Ground-state bootstrap of a loop of four Josephson junctions

Superconducting islands 1, 2 and 3 and the ground, 0, are joined by the junctions 1–0 (two pairs at a time), 1–3 (area 0.5), 2–0 and 2–3 (flux phase π/2). A junction of the default area, 1, has capacitance C and Josephson energy 2, in units of e²/2C. H = 4nᵀc⁻¹n + V, where c is the capacitance matrix in units of C, nⱼ = −i ∂/∂φⱼ counts Cooper pairs, with no cut-off, and
  V = −2 cos φ₂ − 2 cos 2φ₁ − cos(φ₁ − φ₃) + 2 sin(φ₂ − φ₃).
Bound the ground energy E₀ on both sides.

Bounds, including derived ones, are rounded outwards (lower ones down, upper ones up). Gaps and growth factors come from the printed numbers.

Here c = [1.5, 0, −0.5; 0, 2, −1; −0.5, −1, 1.5], so the charging energy is 3.2n₁² + 1.6n₁n₂ + 3.2n₁n₃ + 3.2n₂² + 4.8n₂n₃ + 4.8n₃². The ground state is invariant under (φ₁, φ₂, φ₃) → (−φ₁ + π, −φ₂, −φ₃ + π). For an angle θ, write i[H, θ] = 2κm with [θ, m] = i, and V′ = i[m, V]. The stationarity of m sin tθ is the recursion 2κt⟨m cos tθ m⟩ = ⟨V′ sin tθ⟩ − ½κt³⟨cos tθ⟩. For instance, at t = 1:
  θ = 2φ₁: κ = 12.8, m = 0.5n₁ + 0.125n₂ + 0.25n₃, V′ = 0.25 sin φ₂ + 2 sin 2φ₁ + 0.25 sin(φ₁ − φ₃) − 0.25 cos(φ₂ − φ₃)
    ⟨m cos θ m⟩ = (40 − 256⟨cos 2φ₁⟩ + 5⟨cos(φ₁ + φ₃)⟩ − 5⟨cos(2φ₁ + φ₂)⟩ + 5⟨cos(2φ₁ − φ₂)⟩ − 40⟨cos 4φ₁⟩ − 5⟨cos(3φ₁ − φ₃)⟩ − 5⟨sin(2φ₁ + φ₂ − φ₃)⟩ − 5⟨sin(2φ₁ − φ₂ + φ₃)⟩)/1024
  θ = φ₁ − φ₃: κ = 4.8, m = (n₁ − n₂ − 2n₃)/3, V′ = (−2 sin φ₂ + 4 sin 2φ₁ + 3 sin(φ₁ − φ₃) + 2 cos(φ₂ − φ₃))/3
    ⟨m cos θ m⟩ = (15 + 20⟨cos(φ₁ + φ₃)⟩ − 72⟨cos(φ₁ − φ₃)⟩ + 10⟨sin(φ₁ − φ₂)⟩ + 10⟨cos(φ₁ + φ₂ − φ₃)⟩ − 10⟨cos(φ₁ − φ₂ − φ₃)⟩ − 20⟨cos(3φ₁ − φ₃)⟩ − 15⟨cos(2φ₁ − 2φ₃)⟩ + 10⟨sin(φ₁ + φ₂ − 2φ₃)⟩)/288

For a real periodic F, H is the local energy ε = (H exp F)/exp F plus a positive form in the operators ∂ⱼ − ∂ⱼF. Take
  F = 0.4 cos φ₂ + 0.14 cos 2φ₁ + 0.15 cos(φ₁ − φ₃) − 0.4 sin(φ₂ − φ₃)
  ∂₁F = −0.28 sin 2φ₁ − 0.15 sin(φ₁ − φ₃)
  ∂₂F = −0.4 sin φ₂ − 0.4 cos(φ₂ − φ₃)
  ∂₃F = 0.15 sin(φ₁ − φ₃) + 0.4 cos(φ₂ − φ₃)
  ε = −0.69144 − 0.72 cos φ₂ − 0.128 sin φ₃ − 0.208 cos 2φ₁ − 0.0672 cos(φ₁ + φ₃) − 0.28 cos(φ₁ − φ₃) − 0.096 sin(φ₁ − φ₂) + 0.256 cos 2φ₂ + 0.72 sin(φ₂ − φ₃) + 0.0896 cos(2φ₁ + φ₂) − 0.0896 cos(2φ₁ − φ₂) − 0.096 cos(φ₁ + φ₂ − φ₃) + 0.096 cos(φ₁ − φ₂ − φ₃) − 0.128 sin(2φ₂ − φ₃) + 0.12544 cos 4φ₁ + 0.0672 cos(3φ₁ − φ₃) + 0.0896 sin(2φ₁ + φ₂ − φ₃) + 0.054 cos(2φ₁ − 2φ₃) + 0.0896 sin(2φ₁ − φ₂ + φ₃) − 0.096 sin(φ₁ + φ₂ − 2φ₃) − 0.256 cos(2φ₂ − 2φ₃)
A sum of squares proves ε ≥ −2.15, so E₀ ≥ −2.15.

At level L, an operator O combines products of up to L of V's exponentials, and of up to L − 1 with one nⱼ. Every state has ⟨O†O⟩ ≥ 0, and the ground state is stationary and has ⟨O†[H, O]⟩ ≥ 0 too. The least and greatest ⟨H⟩ that they allow bound E₀, by exactly checked semidefinite duals. The gap is from the lower bound to the best trial energy, relative to the energy gained from V, −E₀ ≈ 1.36.

L | operators | lower, from ⟨O†O⟩ alone | lower | upper | gap | seconds
1 | 12 | −2.29 | −1.75 | none | 0.28 | 0.09
2 | 68 | −1.423 | −1.380 | 2.34 | 0.013 | 14

Trial states give E₀ ≤ −0.81 (a product state) and E₀ ≤ −1.363 (all |nⱼ| ≤ 9). With constraints left out at level 2:

restriction | lower | distance from the best trial energy grows by
no exponential multiplies an nⱼ | −1.437 | ×4.4
⟨O†[H, O]⟩ ≥ 0 only at level 1, stationarity kept | −1.413 | ×2.9
no new operator uses φ₂ | −1.51 | ×8.6

The constraints bound other means too. The last two columns are uncertified.

mean of | certified at level 2, with ⟨H⟩ ≤ the trial energy | an optimum of ⟨O†O⟩ ≥ 0 at level 1 | product state
cos 2φ₁ | [0.147, 0.178] | 0.32 | 0.15
cos(φ₁ − φ₃) | [0.18, 0.30] | 0.49 | 0.0099
cos φ₂ | [0.458, 0.546] | 0.60 | 0.54
sin(φ₂ − φ₃) | [−0.546, −0.458] | −0.60 | −0.12

O = −sin φ₂ − 0.3 sin(φ₁ − φ₃) + cos(φ₂ − φ₃) has zero mean, ⟨O[H, O]⟩ ≤ 3.215 and ⟨O²⟩ ≥ 0.789, so E₁ − E₀ ≤ 4.075 (diagonalization gives 2.075).